H₅⁴⁺ as an even chain of five: a lower bound from the local energy, built term by term

An electron moves around these fixed nuclei, with positions (x, y, z) in bohr:
  1: charge 1 at (0, 0, −4.8)
  2: charge 1 at (0, 0, −2.4)
  3: charge 1 at (0, 0, 0)
  4: charge 1 at (0, 0, 2.4)
  5: charge 1 at (0, 0, 4.8)
E is the ground-state energy. In atomic units, without the constant repulsion between the nuclei, H = −∇²/2 + V, where V is the sum over the nuclei of −(charge)/(distance from the nucleus). Write Δ for ∇².
A variational calculation with many Gaussians gives E ≈ −1.8198 (computed). The task is to prove a lower bound without a basis set.

Terms that are alike share a coefficient, and are written as sums:
  Σ is over all the nuclei
  Σ_A is over nuclei 1 and 5
  Σ_B is over nuclei 2 and 4
  Σ_C is over nucleus 3
  Σ_K is over the pairs (1, 2) and (5, 4), 2.4 apart
  Σ_L is over the pairs (2, 3) and (4, 3), 2.4 apart
Inside a sum, a is the electron's distance from the first nucleus and b from the second. So |∇a| = 1 and Δa = 2/a, and c = ∇a·∇b is the cosine of the angle between the directions to the two nuclei. Also r² = x² + y² + z².

The local energy of φ = exp(−S) is
  W = Hφ/φ = V + ΔS/2 − |∇S|²/2.
For any state ψ, integration by parts gives ⟨ψ|H − W|ψ⟩ = ∫|∇ψ − ψ∇φ/φ|²/2 ≥ 0, so E ≥ inf W (Barta's inequality). Here S must be finite inside the region. It may have cusps, but no kink across a surface, which would add a delta function to W. W is concave in the coefficients of S, so optimizing them is a convex problem with one constraint for each configuration, and only a few constraints are active. Adding a multiple of f to S changes W at the rate Δf/2 − ∇S·∇f. It can raise the best bound by at most its coefficient times the sum of these rates, weighted by the active constraints' Lagrange multipliers. Limits are for ε → 0⁺. Where W diverges, the constraint is that its leading coefficient is not negative, and the rates are those of that coefficient. The rates use the printed coefficients. Multipliers and optimized values are only computed. The multipliers add up to 1, apart from those where W diverges, and negligible ones are left out. “Proved” means that W ≥ the bound was verified for all configurations by interval arithmetic on boxes, with 1/r as a coordinate far away, and with each pole bounded through its coefficient. Proved bounds are rounded down, and the gaps and their percentages come from the bounds and E as printed.

Start with S = α Σ_A(a) + β Σ_B(a) + γ Σ_C(a), a product of orbitals on all the nuclei. W's poles at the nuclei must not be negative, so α ≥ 1, β ≥ 1 and γ ≥ 1. But far away all the ∇a are parallel, so |∇S|² tends to at least 25, and the best bound is only −25/2. S needs each cusp only near its own nucleus.

Each new term comes from a scan of simple ones, with additive constants sized from the variational calculation. Every candidate in turn is added, with all the coefficients roughly optimized, and one is picked by how close its bound comes to the computed E, with a penalty for a long formula. The other candidates shown are sampled afterwards, favouring those that gain, but leaving out any that beat it or nearly tie. Pairs of the candidates shown are tried too, though some may be skipped. A pair is kept only if it looks clearly better than those tried that include the term picked and have no tiny coefficient. The search also tries dropping a term that it added earlier. These tries are reported only when they are adopted.

Round 1. About 180 candidates are tried for a term δf, including these:
  f = ln(Σ_A(exp(−a)) + Σ_B(exp(−a)) + 1.5 Σ_C(exp(−a))).
  f = ln(Σ(1/(10 + a²))), for which, with m for the sum, ∇m = Σ((−2a/(10 + a²)²)∇a), Δm = Σ(8a²/(10 + a²)³ − 6/(10 + a²)²) and Δf = Δm/m − |∇m|²/m².
  f = ln(Σ(1/(5 + a)²)), for which, with m for the sum, ∇m = Σ((−2/(5 + a)³)∇a), Δm = Σ(6/(5 + a)⁴ − 4/(a(5 + a)³)) and Δf = Δm/m − |∇m|²/m².
  f = ln(Σ_A(exp(−2a)) + Σ_B(exp(−2a)) + 1.5 Σ_C(exp(−2a))).
With all the coefficients optimized again:
  f | best δ | bound
  ln(Σ_A(exp(−a)) + Σ_B(exp(−a)) + 1.5 Σ_C(exp(−a))) | −1.1 | −1.857
  ln(Σ(1/(10 + a²))) | no gain (meaning under about 1% of what is left to gain)
  ln(Σ(1/(5 + a)²)) | −6.9 | −2.004
  ln(Σ_A(exp(−2a)) + Σ_B(exp(−2a)) + 1.5 Σ_C(exp(−2a))) | −0.43 | −2.137
Keep ln(Σ_A(exp(−a)) + Σ_B(exp(−a)) + 1.5 Σ_C(exp(−a))), so that S = α Σ_A(a) + β Σ_B(a) + γ Σ_C(a) + δ ln(Σ_A(exp(−a)) + Σ_B(exp(−a)) + 1.5 Σ_C(exp(−a))).
With δ = −1.13, γ = 0.003, β = 0.113 and α = 0.17, E ≥ −1.858 is proved, which leaves a gap of 0.038 to the computed E.
At the optimum, the active constraints are:
  (1) (0.76, 0, 2.65), 0.80 from nucleus 4: multiplier 0.48
  (2) (0.56, 0, 1.3), 1.2 from nucleus 4: multiplier 0.45
  (3) (0, 0, 6.2), 1.4 from nucleus 5: multiplier 0.07
  (4) (ε, 0, 0), on nucleus 3: εW → γ − 0.883δ − 1 (to three digits), multiplier 0.097

Round 2. About 160 candidates are tried for a term ηf, including these:
  f = ln(Σ_A(exp(−0.5a)) + 2 Σ_B(exp(−0.5a)) + Σ_C(exp(−0.5a))).
  f = ln(Σ_A(exp(−1.2a)) + 0.5 Σ_B(exp(−1.2a)) + Σ_C(exp(−1.2a))).
  f = ln(Σ_A(exp(−1.2a)) + Σ_B(exp(−1.2a)) + 0.5 Σ_C(exp(−1.2a))).
  f = ln(Σ_A(exp(−1.2a)) + Σ_B(exp(−1.2a)) + 0.7 Σ_C(exp(−1.2a))).
With all the coefficients optimized again:
  f | rates at (1), (2), (3), (4) | weighted sum | best η | bound
  ln(Σ_A(exp(−0.5a)) + 2 Σ_B(exp(−0.5a)) + Σ_C(exp(−0.5a))) | 0.010, −0.13, 0.59, −0.21 | −0.033 | −0.31 | −1.849
  ln(Σ_A(exp(−1.2a)) + 0.5 Σ_B(exp(−1.2a)) + Σ_C(exp(−1.2a))) | 0.15, 0.021, 1.2, −1.1 | 0.059 | 0.26 | −1.846
  ln(Σ_A(exp(−1.2a)) + Σ_B(exp(−1.2a)) + 0.5 Σ_C(exp(−1.2a))) | 0.0068, −0.16, 1.2, −0.97 | −0.079 | −0.073 | −1.854
  ln(Σ_A(exp(−1.2a)) + Σ_B(exp(−1.2a)) + 0.7 Σ_C(exp(−1.2a))) | 0.023, −0.083, 1.2, −1.0 | −0.039 | −0.061 | −1.856
Keep ln(Σ_A(exp(−1.2a)) + 0.5 Σ_B(exp(−1.2a)) + Σ_C(exp(−1.2a))), so that S = α Σ_A(a) + β Σ_B(a) + γ Σ_C(a) + δ ln(Σ_A(exp(−a)) + Σ_B(exp(−a)) + 1.5 Σ_C(exp(−a))) + η ln(Σ_A(exp(−1.2a)) + 0.5 Σ_B(exp(−1.2a)) + Σ_C(exp(−1.2a))).
With η = 0.26, δ = −1.447, γ = 0.016, β = 0.1 and α = 0.17, E ≥ −1.847 is proved, which leaves a gap of 0.027.
At the optimum, the active constraints are:
  (1) (0.8, 0, 0.7), 1.1 from nucleus 3: multiplier 0.59
  (2) (0.61, 0, 2.65), 0.66 from nucleus 4: multiplier 0.22
  (3) (0.9, 0, 0), 0.90 from nucleus 3: multiplier 0.14
  (4) (0, 0, 6.1), 1.3 from nucleus 5: multiplier 0.05
  (5) (ε, 0, 0), on nucleus 3: εW → γ − 0.883δ − 1.13η − 1 (to three digits), multiplier 0.11

Round 3. About 150 candidates are tried for a term ζf, including these:
  f = 1/(0.5 + r²), Δf = 8r²/(0.5 + r²)³ − 6/(0.5 + r²)².
  f = ln(Σ_A(exp(−1.2a)) + Σ_B(exp(−1.2a)) + 0.5 Σ_C(exp(−1.2a))).
  f = ln(2 Σ_A(exp(−2a)) + Σ_B(exp(−2a)) + Σ_C(exp(−2a))).
  f = Σ_K(b/(1 + a)), Δf = Σ_K(2/(b(1 + a)) − 2b/(a(1 + a)²) − 2c/(1 + a)² + 2b/(1 + a)³).
  f = Σ_K(a/(3 + b)), Δf = Σ_K(2/(a(3 + b)) − 2a/(b(3 + b)²) − 2c/(3 + b)² + 2a/(3 + b)³).
  f = ln(1.5 Σ_A(exp(−a)) + Σ_B(exp(−a)) + Σ_C(exp(−a))).
With all the coefficients optimized again:
  f | rates at (1), (2), (3), (4), (5) | weighted sum | best ζ | bound
  1/(0.5 + r²) | 0.61, 0.073, 0.85, 0.015, 0 | 0.50 | 0.013 | −1.8435
  ln(Σ_A(exp(−1.2a)) + Σ_B(exp(−1.2a)) + 0.5 Σ_C(exp(−1.2a))) | 0.23, −0.28, 0.30, 1.1, −0.97 | 0.064 | 0.12 | −1.8428
  ln(2 Σ_A(exp(−2a)) + Σ_B(exp(−2a)) + Σ_C(exp(−2a))) | 0.45, −0.48, 0.16, 1.8, −2.0 | 0.052 | no gain
  Σ_K(b/(1 + a)) | 0.015, 0.091, −0.031, 0.10, 0 | 0.030 | 0.081 | −1.8436
  Σ_K(a/(3 + b)) | −0.019, 0.16, −0.0073, −0.12, 0 | 0.017 | 0.23 | −1.8432
  ln(1.5 Σ_A(exp(−a)) + Σ_B(exp(−a)) + Σ_C(exp(−a))) | 0.13, −0.15, 0.18, 0.95, −0.83 | 0.025 | 0.45 | −1.8364
Keep ln(1.5 Σ_A(exp(−a)) + Σ_B(exp(−a)) + Σ_C(exp(−a))), so that S = α Σ_A(a) + β Σ_B(a) + γ Σ_C(a) + δ ln(Σ_A(exp(−a)) + Σ_B(exp(−a)) + 1.5 Σ_C(exp(−a))) + η ln(Σ_A(exp(−1.2a)) + 0.5 Σ_B(exp(−1.2a)) + Σ_C(exp(−1.2a))) + ζ ln(1.5 Σ_A(exp(−a)) + Σ_B(exp(−a)) + Σ_C(exp(−a))).
With ζ = 0.45, η = 0.54, δ = −2.242, γ = 0.003, β = 0.08 and α = 0.187, E ≥ −1.8371 is proved, which leaves a gap of 0.017.
At the optimum, the active constraints are:
  (1) (0.53, 0, 0.87), 1.0 from nucleus 3: multiplier 0.32
  (2) (0.7, 0, 2.36), 0.70 from nucleus 4: multiplier 0.31
  (3) (0.78, 0, 0), 0.78 from nucleus 3: multiplier 0.16
  (4) (1.2, 0, 3.2), 1.4 from nucleus 4: multiplier 0.16
  (5) (0, 0, 6.1), 1.3 from nucleus 5: multiplier 0.05
  (6) (ε, 0, 0), on nucleus 3: εW → γ − 0.883δ − 1.13η − 0.829ζ − 1 (to three digits), multiplier 0.056

Round 4. About 130 candidates are tried for a term κf, including these:
  f = 1/(0.5 + r²).
  f = ln(Σ_A(exp(−0.5a)) + 0.7 Σ_B(exp(−0.5a)) + Σ_C(exp(−0.5a))).
  f = Σ_K(ln(a + b)), Δf = Σ_K(2/(a(a + b)) + 2/(b(a + b)) − 2(1 + c)/(a + b)²).
  f = 1/Σ(1/(0.5 + a)), for which, with m for the sum, ∇m = Σ((−1/(0.5 + a)²)∇a), Δm = Σ(2/(0.5 + a)³ − 2/(a(0.5 + a)²)) and Δf = 2|∇m|²/m³ − Δm/m².
  f = Σ_A(√(2 + a²)), Δf = Σ_A(3/√(2 + a²) − a²/((2 + a²)√(2 + a²))).
  f = Σ_L(ln(2 + ab)), Δf = Σ_L(2a/(b(2 + ab)) + 2b/(a(2 + ab)) + 2c/(2 + ab) − a²/(2 + ab)² − b²/(2 + ab)² − 2abc/(2 + ab)²).
  f = ln(Σ(exp(−2a))), for which, with m for the sum, ∇m = Σ((−2 exp(−2a))∇a), Δm = Σ((4 − 4/a) exp(−2a)) and Δf = Δm/m − |∇m|²/m².
The rates are left out, because not all their weighted sums are reliable.
With all the coefficients optimized again:
  f | best κ | bound
  1/(0.5 + r²) | 0.011 | −1.8354
  ln(Σ_A(exp(−0.5a)) + 0.7 Σ_B(exp(−0.5a)) + Σ_C(exp(−0.5a))) | no gain
  Σ_K(ln(a + b)) | −0.018 | −1.8362
  1/Σ(1/(0.5 + a)) | −0.011 | −1.8362
  Σ_A(√(2 + a²)) | 0.21 | −1.8334
  Σ_L(ln(2 + ab)) | no gain
  ln(Σ(exp(−2a))) | no gain
Keep Σ_A(√(2 + a²)), so that S = α Σ_A(a) + β Σ_B(a) + γ Σ_C(a) + δ ln(Σ_A(exp(−a)) + Σ_B(exp(−a)) + 1.5 Σ_C(exp(−a))) + η ln(Σ_A(exp(−1.2a)) + 0.5 Σ_B(exp(−1.2a)) + Σ_C(exp(−1.2a))) + ζ ln(1.5 Σ_A(exp(−a)) + Σ_B(exp(−a)) + Σ_C(exp(−a))) + κ Σ_A(√(2 + a²)).
With κ = 0.2, ζ = 0.43, η = 0.5, δ = −2.176, γ = −0.0008, β = 0.0763 and α = 0.0187, E ≥ −1.8338 is proved, which leaves a gap of 0.014.
At the optimum, the active constraints are:
  (1) (0.6, 0, 0.9), 1.1 from nucleus 3: multiplier 0.672
  (2) (1, 0, 3.1), 1.2 from nucleus 4: multiplier 0.27
  (3) (0, 0, 7.1), 2.3 from nucleus 5: multiplier 0.05
  (4) (0, 0, 2.48), 0.080 from nucleus 4: multiplier 0.008
  (5) (ε, 0, 0), on nucleus 3: εW → γ − 0.883δ − 1.13η − 0.829ζ − 1 (to three digits), multiplier 0.096
  (6) (ε, 0, 4.8), on nucleus 5: εW → α − 0.906δ − 1.16η − 0.938ζ − 1 (to three digits), multiplier 0.0044

Round 5. About 130 candidates are tried for a term νf, including these:
  f = Σ_L(ln(0.5 + ab)), Δf = Σ_L(2a/(b(0.5 + ab)) + 2b/(a(0.5 + ab)) + 2c/(0.5 + ab) − a²/(0.5 + ab)² − b²/(0.5 + ab)² − 2abc/(0.5 + ab)²).
  f = z²/√(5 + r²), Δf = −7z²/((5 + r²)√(5 + r²)) + 3r²z²/((5 + r²)²√(5 + r²)) + 2/√(5 + r²).
  f = ln(Σ(a)), for which, with m for the sum, ∇m = Σ((1)∇a), Δm = Σ(2/a) and Δf = Δm/m − |∇m|²/m².
  f = Σ_A(ln(0.3 + a)), Δf = Σ_A(2/(a(0.3 + a)) − 1/(0.3 + a)²).
  f = Σ_K((a − b)²), Δf = Σ_K(12 − 4a/b − 4b/a − 4c).
  f = ln(Σ_A(exp(−2a)) + Σ_B(exp(−2a)) + 0.5 Σ_C(exp(−2a))).
With all the coefficients optimized again:
  f | rates at (1), (2), (3), (4), (5), (6) | weighted sum | best ν | bound
  Σ_L(ln(0.5 + ab)) | −0.10, −1.0, −0.96, 34, 9.6, 0 | 0.81 | 0.0010 | −1.8329
  z²/√(5 + r²) | −0.017, −0.65, −1.9, −1.4, 0, 0 | −0.29 | −0.010 | −1.8319
  ln(Σ(a)) | 0.061, −0.092, −0.22, 0.58, 0.069, 0.042 | 0.017 | 0.16 | −1.8323
  Σ_A(ln(0.3 + a)) | 0.040, 0.061, −0.70, 0.40, 0, 3.3 | 0.026 | 0.24 | −1.8310
  Σ_K((a − b)²) | −1.26, 3.44, −1.17, −39.7, 0, −4.80 | −0.32 | −0.0023 | −1.8330
  ln(Σ_A(exp(−2a)) + Σ_B(exp(−2a)) + 0.5 Σ_C(exp(−2a))) | 0.64, 1.0, 2.5, −22, −1.9, −2.0 | 0.46 | 0.0032 | −1.8324
Keep Σ_A(ln(0.3 + a)), so that S = α Σ_A(a) + β Σ_B(a) + γ Σ_C(a) + δ ln(Σ_A(exp(−a)) + Σ_B(exp(−a)) + 1.5 Σ_C(exp(−a))) + η ln(Σ_A(exp(−1.2a)) + 0.5 Σ_B(exp(−1.2a)) + Σ_C(exp(−1.2a))) + ζ ln(1.5 Σ_A(exp(−a)) + Σ_B(exp(−a)) + Σ_C(exp(−a))) + κ Σ_A(√(2 + a²)) + ν Σ_A(ln(0.3 + a)).
With ν = 0.24, κ = 0.62, ζ = 0.51, η = 0.5, δ = −2.254, γ = −0.003, β = 0.0775 and α = −0.425, E ≥ −1.8313 is proved, which leaves a gap of 0.012.

So far, S = −0.425 Σ_A(a) + 0.0775 Σ_B(a) − 0.003 Σ_C(a) − 2.254 ln(Σ_A(exp(−a)) + Σ_B(exp(−a)) + 1.5 Σ_C(exp(−a))) + 0.5 ln(Σ_A(exp(−1.2a)) + 0.5 Σ_B(exp(−1.2a)) + Σ_C(exp(−1.2a))) + 0.51 ln(1.5 Σ_A(exp(−a)) + Σ_B(exp(−a)) + Σ_C(exp(−a))) + 0.62 Σ_A(√(2 + a²)) + 0.24 Σ_A(ln(0.3 + a))
gives E ≥ −1.8313. The gap is 0.63% of the binding energy, −E.

The search went further. Those steps are left out, as each gained little or was not proved, but they did lead to a better bound. The best one proved is E ≥ −1.83, which leaves a gap of 0.010, and comes from
  S = −0.498 Σ_A(a) + 0.071 Σ_B(a) − 0.0007 Σ_C(a) − 2.289 ln(Σ_A(exp(−a)) + Σ_B(exp(−a)) + 1.5 Σ_C(exp(−a))) + 0.53 ln(Σ_A(exp(−1.2a)) + 0.5 Σ_B(exp(−1.2a)) + Σ_C(exp(−1.2a))) + 0.5 ln(1.5 Σ_A(exp(−a)) + Σ_B(exp(−a)) + Σ_C(exp(−a))) + 0.69 Σ_A(√(2 + a²)) + 0.28 Σ_A(ln(0.3 + a)) + 0.006/(0.5 + r²).